Free energy of a five-colour vertex model on the square lattice

Each edge of the infinite square lattice has one of the colours a, b, c, d, e. Counting the distinct colours on its four edges, a vertex has Boltzmann weight 1 with one colour or three colours; 2 with four colours; and is otherwise forbidden. Bound κ = lim Z^(1/N), where Z sums these weights on a rectangle of N vertices, with the outgoing edges free. The free energy per vertex is −kT ln κ.

Bounds are rounded outwards (lower ones down, upper ones up), and the gaps between them come from the printed numbers.

Let λₙ and μₙ be the growth factors of Z per row on an open strip and on a cylinder, with rows of n vertices. Building Z column by column instead uses a matrix S that is symmetric, because the weights are mirror symmetric. Rayleigh's principle for S, with half of a strip as trial vector, gives κ^(n−m) ≥ λₙ/λₘ for even m < n, and tr Sⁿ gives κⁿ ≤ μₙ for even n (Calkin–Wilf).

Each growth factor is the top eigenvalue of a transfer matrix T, in which a row stands for the n edges that lead to the next. Rows equivalent under spatial symmetry or any permutation of the states form one class. Entry (i, j) sums the weights of all rows of class j that can follow one of class i. Rows that are forbidden, or that nothing can follow, are left out.

With no vertices a row is one free edge, so λ₀ = 5.
Strip of 1, on a alone: λ₁ = 121.
Strip of 2, on aa, ab: T = [697 2388; 597 2292], so λ₂ = (2989 + √8246569)/2 ≈ 2930.3.
Cylinder of 2, joined both ways round, on aa, ab: T = [169 528; 132 465], so μ₂ = 317 + 20√229 ≈ 619.65.
Strip of 3, on aaa, aab, aba, abc: T = [4057 27144 12276 35100; 3393 25128 10908 34248; 3069 21816 11232 32268; 2925 22832 10756 32656] maps (16, 15, 14, 14) to (1135336, 1063392, 985344, 997048), so 985344/14 ≤ λ₃ ≤ 997048/14. Numerically, λ₃ ≈ 70967.
Cylinder of 3, on aaa, aab, abc: T = [877 8172 7284; 681 6960 6660; 607 6660 6414] maps (24, 21, 20) to (338340, 295704, 282708), so 295704/21 ≤ μ₃ ≤ 282708/20. Numerically, μ₃ ≈ 14106.

Each eigenvalue lies between a Rayleigh quotient and the largest ratio (Tv)ᵢ/vᵢ of a positive vector (Collatz–Wielandt), and what follows uses those enclosures unrounded, or the exact values. The table takes the best m, and gives the least gap so far in ln κ over the estimated entropy, Δ ≈ 2.91 per vertex. The times at n = 3 and 5 include finding μₙ.
n | m | κ ≥ | κ ≤ | gap/Δ | time
1 | 0 | 24.2000 | – | – | <0.01 s
2 | 0 | 24.2088 | 24.8929 | 0.96% | <0.01 s
3 | 2 | 24.2180 | – | 0.94% | 0.01 s
4 | 2 | 24.2180 | 24.2234 | 0.0077% | 0.05 s
5 | 4 | 24.2180 | – | 0.0077% | 0.3 s
6 | 4 | 24.218073 | 24.218132 | 8.4×10⁻⁵% | 2 s
7 | 6 | 24.218073 | – | 8.4×10⁻⁵% | 2 s
8 | 6 | 24.21807324 | 24.21807402 | 1.1×10⁻⁶% | 75 s

Parity matters here: μ₃^(1/3) = 24.162 is below κ.

Altogether 3.187099182 ≤ ln κ ≤ 3.187099215. With all weights raised to the powers 1 ∓ 0.0005, μ₈ gives κ ≤ 24.21473314 and κ ≤ 24.22141607. As ln κ is convex in that power, chords to κ ≥ 24.21807324 bound its slope, the mean log weight per vertex: 0.27585 ≤ ⟨ln w⟩ ≤ 0.27605. So the entropy has 2.91104 ≤ ln κ − ⟨ln w⟩ ≤ 2.91125.